An exotic atom with one p̄, two K⁻, one π⁻ and one μ⁻ around a charge 6

One p̄, two K⁻, one π⁻ and one μ⁻, with masses rounded to 9, 14/3, 4/3 and 1, move in the continuum around a fixed point charge, with Coulomb forces alone: H = Σ (pᵢ²/(2mᵢ) − 6/rᵢ) + Σ 1/rᵢⱼ. The K⁻ are bosons. Bound the lowest energy E.

Final and intermediate bounds are rounded outwards (lower ones down, upper ones up). Gaps come from the printed bounds.

1. No repulsion. The 1s orbitals have exponents 54, 28, 8 and 6 and energies −162, −84, −24 and −18, so E ≥ −162 − 2·84 − 24 − 18 = −372.

2. Pair projections. By Cauchy–Schwarz, 1/rᵢⱼ is at least 1/⟨rᵢⱼ⟩ times the projector on both being in 1s. For 1s exponents a and b, ⟨r⟩ = 3/(2a) + 3/(2b) − (3a² + 7ab + 3b²)/(2(a + b)³). With lengths in units of 1/6:
p̄K⁻: ⟨r⟩ = 3/18 + 3/(28/3) − (3·9² + 7·9·(14/3) + 3·(14/3)²)/(2·(41/3)³) ≤ 0.3702, and 6/0.3702 ≥ 16.20
p̄π⁻: ⟨r⟩ = 3/18 + 3/(8/3) − (3·9² + 7·9·(4/3) + 3·(4/3)²)/(2·(31/3)³) ≤ 1.142, and 6/1.142 ≥ 5.25
p̄μ⁻: ⟨r⟩ = 3/18 + 3/2 − (3·9² + 7·9 + 3·1²)/(2·10³) ≤ 1.513, and 6/1.513 ≥ 3.96
K⁻K⁻: ⟨r⟩ = 35/(16·(14/3)) ≤ 0.4688, and 6/0.4688 ≥ 12.79
K⁻π⁻: ⟨r⟩ = 3/(28/3) + 3/(8/3) − (3·(14/3)² + 7·(14/3)·(4/3) + 3·(4/3)²)/(2·6³) ≤ 1.183, and 6/1.183 ≥ 5.07
K⁻μ⁻: ⟨r⟩ = 3/(28/3) + 3/2 − (3·(14/3)² + 7·(14/3) + 3·1²)/(2·(17/3)³) ≤ 1.544, and 6/1.544 ≥ 3.88
π⁻μ⁻: ⟨r⟩ = 3/(8/3) + 3/2 − (3·(4/3)² + 7·(4/3) + 3·1²)/(2·(7/3)³) ≤ 1.930, and 6/1.930 ≥ 3.10
Leaving 1s costs at least 121.5 for p̄, 63 for K⁻, 18 for π⁻ and 13.5 for μ⁻. The projectors commute, so it's enough to list the extra energy by how many of each species stay in 1s:
(1, 2, 1, 1): 2·16.20 + 5.25 + 3.96 + 12.79 + 2·5.07 + 2·3.88 + 3.10 = 75.4
(1, 2, 1, 0): 13.5 + 2·16.20 + 5.25 + 12.79 + 2·5.07 = 74.08
(1, 2, 0, 1): 18 + 2·16.20 + 3.96 + 12.79 + 2·3.88 = 74.91
(1, 2, 0, 0): 18 + 13.5 + 2·16.20 + 12.79 = 76.69
(1, 1, 1, 1): 63 + 16.20 + 5.25 + 3.96 + 5.07 + 3.88 + 3.10 = 100.46
(0, 2, 1, 1): 121.5 + 12.79 + 2·5.07 + 2·3.88 + 3.10 = 155.29
In all other cases the excitations alone cost more than the first row. The least is at (1, 2, 1, 0), so E ≥ −372 + 74.08 ≥ −298.0.

3. A trial state. The orbital e^(−ar) has ⟨p²⟩ = a² and ⟨1/r⟩ = a, and repels e^(−br) by ab(a² + 3ab + b²)/(a + b)³. Use e^(−52r) for p̄, e^(−24r) for K⁻, e^(−4r) for π⁻ and e^(−3r) for μ⁻.
p̄: 52²/18 − 6·52 ≤ −161.7
K⁻: 24²/(28/3) − 6·24 ≤ −82.2
π⁻: 4²/(8/3) − 6·4 = −18
μ⁻: 3²/2 − 6·3 = −13.5
p̄K⁻: ⟨1/r⟩ = 52·24·(52² + 3·52·24 + 24²)/76³ ≤ 19.97
p̄π⁻: ⟨1/r⟩ = 52·4·(52² + 3·52·4 + 4²)/56³ ≤ 3.97
p̄μ⁻: ⟨1/r⟩ = 52·3·(52² + 3·52·3 + 3²)/55³ ≤ 2.99
K⁻K⁻: ⟨1/r⟩ = 5·24/8 = 15
K⁻π⁻: ⟨1/r⟩ = 24·4·(24² + 3·24·4 + 4²)/28³ ≤ 3.85
K⁻μ⁻: ⟨1/r⟩ = 24·3·(24² + 3·24·3 + 3²)/27³ ≤ 2.94
π⁻μ⁻: ⟨1/r⟩ = 4·3·(4² + 3·4·3 + 3²)/7³ ≤ 2.14
E ≤ −161.7 − 2·82.2 − 18 − 13.5 + 2·19.97 + 3.97 + 2.99 + 15 + 2·3.85 + 2·2.94 + 2.14 ≤ −279.9.

Result: −298.0 ≤ E ≤ −279.9. The gap is 19.7% of the trial energy's rise above step 1, 92.1. The trial orbitals correspond to charges of about 5.78 for p̄, 5.14 for K⁻, 3.00 for π⁻ and 3.00 for μ⁻. Step 2 is limited by the escape of one μ⁻ from 1s, which saves 1.32 against (1, 2, 1, 1).

Second case. One p̄, two K⁻, one π⁻ and one μ⁻, with masses rounded to 9, 14/3, 4/3 and 1, move in the continuum around a fixed point charge, with Coulomb forces alone: H = Σ (pᵢ²/(2mᵢ) − 8/rᵢ) + Σ 1/rᵢⱼ.

1. No repulsion. The 1s orbitals have exponents 72, 112/3, 32/3 and 8 and energies −288, −448/3, −128/3 and −32, so E ≥ −288 − 2·(448/3) − 128/3 − 32 = −1984/3 ≥ −661.4.

2. Pair projections. With lengths in units of 1/8:
p̄K⁻: ⟨r⟩ = 3/18 + 3/(28/3) − (3·9² + 7·9·(14/3) + 3·(14/3)²)/(2·(41/3)³) ≤ 0.3702, and 8/0.3702 ≥ 21.60
p̄π⁻: ⟨r⟩ = 3/18 + 3/(8/3) − (3·9² + 7·9·(4/3) + 3·(4/3)²)/(2·(31/3)³) ≤ 1.142, and 8/1.142 ≥ 7.00
p̄μ⁻: ⟨r⟩ = 3/18 + 3/2 − (3·9² + 7·9 + 3·1²)/(2·10³) ≤ 1.513, and 8/1.513 ≥ 5.28
K⁻K⁻: ⟨r⟩ = 35/(16·(14/3)) ≤ 0.4688, and 8/0.4688 ≥ 17.06
K⁻π⁻: ⟨r⟩ = 3/(28/3) + 3/(8/3) − (3·(14/3)² + 7·(14/3)·(4/3) + 3·(4/3)²)/(2·6³) ≤ 1.183, and 8/1.183 ≥ 6.76
K⁻μ⁻: ⟨r⟩ = 3/(28/3) + 3/2 − (3·(14/3)² + 7·(14/3) + 3·1²)/(2·(17/3)³) ≤ 1.544, and 8/1.544 ≥ 5.18
π⁻μ⁻: ⟨r⟩ = 3/(8/3) + 3/2 − (3·(4/3)² + 7·(4/3) + 3·1²)/(2·(7/3)³) ≤ 1.930, and 8/1.930 ≥ 4.14
Leaving 1s costs at least 216 for p̄, 112 for K⁻, 32 for π⁻ and 24 for μ⁻.
(1, 2, 1, 1): 2·21.60 + 7.00 + 5.28 + 17.06 + 2·6.76 + 2·5.18 + 4.14 = 100.56
(1, 2, 1, 0): 24 + 2·21.60 + 7.00 + 17.06 + 2·6.76 = 104.78
(1, 2, 0, 1): 32 + 2·21.60 + 5.28 + 17.06 + 2·5.18 = 107.9
(1, 2, 0, 0): 32 + 24 + 2·21.60 + 17.06 = 116.26
(1, 1, 1, 1): 112 + 21.60 + 7.00 + 5.28 + 6.76 + 5.18 + 4.14 = 161.96
(0, 2, 1, 1): 216 + 17.06 + 2·6.76 + 2·5.18 + 4.14 = 261.08
In all other cases the excitations alone cost more than the first row. The least is at (1, 2, 1, 1), so E ≥ −1984/3 + 100.56 = −42058/75 ≥ −560.8.

3. A trial state. Use e^(−70r) for p̄, e^(−33r) for K⁻, e^(−7r) for π⁻ and e^(−5r) for μ⁻.
p̄: 70²/18 − 8·70 ≤ −287.7
K⁻: 33²/(28/3) − 8·33 ≤ −147.3
π⁻: 7²/(8/3) − 8·7 ≤ −37.6
μ⁻: 5²/2 − 8·5 = −27.5
p̄K⁻: ⟨1/r⟩ = 70·33·(70² + 3·70·33 + 33²)/103³ ≤ 27.32
p̄π⁻: ⟨1/r⟩ = 70·7·(70² + 3·70·7 + 7²)/77³ ≤ 6.89
p̄μ⁻: ⟨1/r⟩ = 70·5·(70² + 3·70·5 + 5²)/75³ ≤ 4.96
K⁻K⁻: ⟨1/r⟩ = 5·33/8 ≤ 20.63
K⁻π⁻: ⟨1/r⟩ = 33·7·(33² + 3·33·7 + 7²)/40³ ≤ 6.61
K⁻μ⁻: ⟨1/r⟩ = 33·5·(33² + 3·33·5 + 5²)/38³ ≤ 4.84
π⁻μ⁻: ⟨1/r⟩ = 7·5·(7² + 3·7·5 + 5²)/12³ ≤ 3.63
E ≤ −287.7 − 2·147.3 − 37.6 − 27.5 + 2·27.32 + 6.89 + 4.96 + 20.63 + 2·6.61 + 2·4.84 + 3.63 = −2135/4 ≤ −533.7.

Result: −560.8 ≤ E ≤ −533.7. The gap is 21.2% of the trial energy's rise above step 1, 127.7. The trial orbitals correspond to charges of about 7.78 for p̄, 7.07 for K⁻, 5.25 for π⁻ and 5.00 for μ⁻.

Third case. One p̄, two K⁻, one π⁻ and one μ⁻, with masses rounded to 9, 14/3, 4/3 and 1, move in the continuum around a fixed point charge, with Coulomb forces alone: H = Σ (pᵢ²/(2mᵢ) − 10/rᵢ) + Σ 1/rᵢⱼ.

1. No repulsion. The 1s orbitals have exponents 90, 140/3, 40/3 and 10 and energies −450, −700/3, −200/3 and −50, so E ≥ −450 − 2·(700/3) − 200/3 − 50 = −3100/3 ≥ −1033.4.

2. Pair projections. With lengths in units of 1/10:
p̄K⁻: ⟨r⟩ = 3/18 + 3/(28/3) − (3·9² + 7·9·(14/3) + 3·(14/3)²)/(2·(41/3)³) ≤ 0.3702, and 10/0.3702 ≥ 27.01
p̄π⁻: ⟨r⟩ = 3/18 + 3/(8/3) − (3·9² + 7·9·(4/3) + 3·(4/3)²)/(2·(31/3)³) ≤ 1.142, and 10/1.142 ≥ 8.75
p̄μ⁻: ⟨r⟩ = 3/18 + 3/2 − (3·9² + 7·9 + 3·1²)/(2·10³) ≤ 1.513, and 10/1.513 ≥ 6.60
K⁻K⁻: ⟨r⟩ = 35/(16·(14/3)) ≤ 0.4688, and 10/0.4688 ≥ 21.33
K⁻π⁻: ⟨r⟩ = 3/(28/3) + 3/(8/3) − (3·(14/3)² + 7·(14/3)·(4/3) + 3·(4/3)²)/(2·6³) ≤ 1.183, and 10/1.183 ≥ 8.45
K⁻μ⁻: ⟨r⟩ = 3/(28/3) + 3/2 − (3·(14/3)² + 7·(14/3) + 3·1²)/(2·(17/3)³) ≤ 1.544, and 10/1.544 ≥ 6.47
π⁻μ⁻: ⟨r⟩ = 3/(8/3) + 3/2 − (3·(4/3)² + 7·(4/3) + 3·1²)/(2·(7/3)³) ≤ 1.930, and 10/1.930 ≥ 5.18
Leaving 1s costs at least 337.5 for p̄, 175 for K⁻, 50 for π⁻ and 37.5 for μ⁻.
(1, 2, 1, 1): 2·27.01 + 8.75 + 6.60 + 21.33 + 2·8.45 + 2·6.47 + 5.18 = 125.72
(1, 2, 1, 0): 37.5 + 2·27.01 + 8.75 + 21.33 + 2·8.45 = 138.5
(1, 2, 0, 1): 50 + 2·27.01 + 6.60 + 21.33 + 2·6.47 = 144.89
(1, 2, 0, 0): 50 + 37.5 + 2·27.01 + 21.33 = 162.85
(1, 1, 1, 1): 175 + 27.01 + 8.75 + 6.60 + 8.45 + 6.47 + 5.18 = 237.46
(0, 2, 1, 1): 337.5 + 21.33 + 2·8.45 + 2·6.47 + 5.18 = 393.85
In all other cases the excitations alone cost more than the first row. The least is at (1, 2, 1, 1), so E ≥ −3100/3 + 125.72 = −68071/75 ≥ −907.7.

3. A trial state. Use e^(−88r) for p̄, e^(−42r) for K⁻, e^(−10r) for π⁻ and e^(−7r) for μ⁻.
p̄: 88²/18 − 10·88 ≤ −449.7
K⁻: 42²/(28/3) − 10·42 = −231
π⁻: 10²/(8/3) − 10·10 = −62.5
μ⁻: 7²/2 − 10·7 = −45.5
p̄K⁻: ⟨1/r⟩ = 88·42·(88² + 3·88·42 + 42²)/130³ ≤ 34.65
p̄π⁻: ⟨1/r⟩ = 88·10·(88² + 3·88·10 + 10²)/98³ ≤ 9.81
p̄μ⁻: ⟨1/r⟩ = 88·7·(88² + 3·88·7 + 7²)/95³ ≤ 6.93
K⁻K⁻: ⟨1/r⟩ = 5·42/8 = 26.25
K⁻π⁻: ⟨1/r⟩ = 42·10·(42² + 3·42·10 + 10²)/52³ ≤ 9.34
K⁻μ⁻: ⟨1/r⟩ = 42·7·(42² + 3·42·7 + 7²)/49³ ≤ 6.74
π⁻μ⁻: ⟨1/r⟩ = 10·7·(10² + 3·10·7 + 7²)/17³ ≤ 5.12
E ≤ −449.7 − 2·231 − 62.5 − 45.5 + 2·34.65 + 9.81 + 6.93 + 26.25 + 2·9.34 + 2·6.74 + 5.12 ≤ −870.1.

Result: −907.7 ≤ E ≤ −870.1. The gap is 23.0% of the trial energy's rise above step 1, 163.3. The trial orbitals correspond to charges of about 9.78 for p̄, 9.00 for K⁻, 7.50 for π⁻ and 7.00 for μ⁻.